The order of the low levels of CHeH⁷⁺ (equilateral triangle, R = 0.8 bohr)

Two electrons move in the continuum around fixed nuclei: C, He and H form an equilateral triangle of side R, where R = 0.8. In atomic units Ĥ = h₁ + h₂ + 1/r₁₂, with h = −∇²/2 − 6/r_C − 2/r_He − 1/r_H. Energies omit the nuclear repulsion, 2/0.8 + 6/0.8 + 12/0.8 = 25. The point group is Cs, with C at (0.24, 0, 0), He at (−0.52, 0.26, 0) and H at (−0.37, −0.52, 0). Levels are numbered 1¹A′, 2¹A′, … in each sector. How much of their order can be proved?

Bounds are rounded outwards (lower ones down, upper ones up). Gaps come from the printed numbers.

The states of h below −1.93 are counted by the eigenvalues above 1 of its Birman–Schwinger kernel. Expanding that in 1950 Sturmians, with a bound on the rest, shows that eigenvalue number 31 is at most 0.951, so there are only 30: 20×a′ + 10×a″. Gaussian orbitals |i⟩ approximate those, and 7×a′ + 3×a″ more allow for correlation. Bounds on their residuals prove h ≥ Σ eᵢ|i⟩⟨i| − 1.93(1 − P), where P projects on all 40. These are the main ones used below, with their radius about the centre of charge, their mean inverse distance from each kind of centre (which shows where they sit) and their e:

orbital | √⟨r²⟩ | ⟨1/r_C⟩ | ⟨1/r_He⟩ | ⟨1/r_H⟩ | e
1a′ | 0.364 | 5.98 | 1.28 | 1.27 | −21.794
2a′ | 0.692 | 1.67 | 2.50 | 1.55 | −10.023
3a′ | 0.788 | 1.60 | 1.24 | 1.64 | −8.099
1a″ | 0.805 | 1.64 | 1.14 | 1.10 | −7.646
4a′ | 1.0 | 1.63 | 0.82 | 0.84 | −6.864
5a′ | 1.1 | 1.18 | 1.41 | 1.05 | −5.045

Without repulsion a configuration has its bare energy, the sum of its e. A state with an electron outside P is only known to lie above −21.794 − 1.93 = −23.724, a ceiling on every bound from these orbitals. Bazley's projection restores part of the repulsion: by Cauchy–Schwarz, 1/r₁₂ is at least the operator that is (Q r₁₂ Q)⁻¹ on a set Q of configurations and 0 elsewhere, so that replacement lowers every level. Here Q holds all 1600 products, and the true Ĥ in the same space gives upper bounds (13 s). Each gap is relative to the level's distance below the one-electron ion at −21.783.

level | leading configuration (uncertified) | its bare energy | lower | upper | gap
1¹A′ | (1a′)² 99% | −21.794 − 21.794 = −43.588 | −40.348 | −39.977 | 2.0%
1³A′ | 1a′ 2a′ over 99% | −21.794 − 10.023 = −31.817 | −30.489 | −30.456 | 0.38%
2¹A′ | 1a′ 2a′ 98% | −21.794 − 10.023 = −31.817 | −30.283 | −30.191 | 1.1%
2³A′ | 1a′ 3a′ 99% | −21.794 − 8.099 = −29.893 | −28.526 | −28.488 | 0.57%
3¹A′ | 1a′ 3a′ 97% | −21.794 − 8.099 = −29.893 | −28.388 | −28.313 | 1.1%
1³A″ | 1a′ 1a″ 98% | −21.794 − 7.646 = −29.440 | −28.055 | −28.017 | 0.61%
1¹A″ | 1a′ 1a″ 97% | −21.794 − 7.646 = −29.440 | −27.909 | −27.834 | 1.2%
3³A′ | 1a′ 4a′ 98% | −21.794 − 6.864 = −28.658 | −27.429 | −27.393 | 0.64%
4¹A′ | 1a′ 4a′ 96% | −21.794 − 6.864 = −28.658 | −27.272 | −27.176 | 1.8%
4³A′ | 1a′ 5a′ 96% | −21.794 − 5.045 = −26.839 | −25.826 | −25.775 | 1.3%
5¹A′ | 1a′ 5a′ 95% | −21.794 − 5.045 = −26.839 | −25.774 | −25.694 | 2.0%

The same calculation puts every other level at −25.621 or above, so exactly 6·1 + 5·3 = 21 states lie lower, counting each level's spin and spatial degeneracy. The proved order is 1¹A′ < 1³A′ < 2¹A′ < 2³A′ < 3¹A′ < 1³A″ < 1¹A″ < 3³A′ < 4¹A′ < 4³A′ < 5¹A′.

Separate Temple–Lehmann bounds with correlated Gaussians narrow 1¹A′ to [−39.993121, −39.993020], 1³A′ to [−30.46099, −30.45995], 2¹A′ to [−30.211, −30.200], 3¹A′ to [−28.343, −28.321], 1³A″ to [−28.02326, −28.02189] and 4¹A′ to [−27.216, −27.190].

Where one configuration makes up at least half of both a triplet and a singlet of the same symmetry, the best of these enclosures test Hund's rule. The means are those of the pure configuration in each spin:

configuration | levels | ⟨r₁₂⟩ | ⟨1/r₁₂⟩ | singlet − triplet | lower level
1a′ 2a′ | 1³A′, 2¹A′ | 0.838, 0.792 | 1.38, 1.68 | [0.24895, 0.26099] | triplet
1a′ 3a′ | 2³A′, 3¹A′ | 0.824, 0.773 | 1.44, 1.68 | [0.145, 0.205] | triplet
1a′ 1a″ | 1³A″, 1¹A″ | 0.816, 0.764 | 1.46, 1.71 | [0.11289, 0.18926] | triplet
1a′ 4a′ | 3³A′, 4¹A′ | 0.919, 0.891 | 1.29, 1.57 | [0.177, 0.239] | triplet
1a′ 5a′ | 4³A′, 5¹A′ | 1.13, 1.11 | 1.09, 1.19 | [0.001, 0.132] | triplet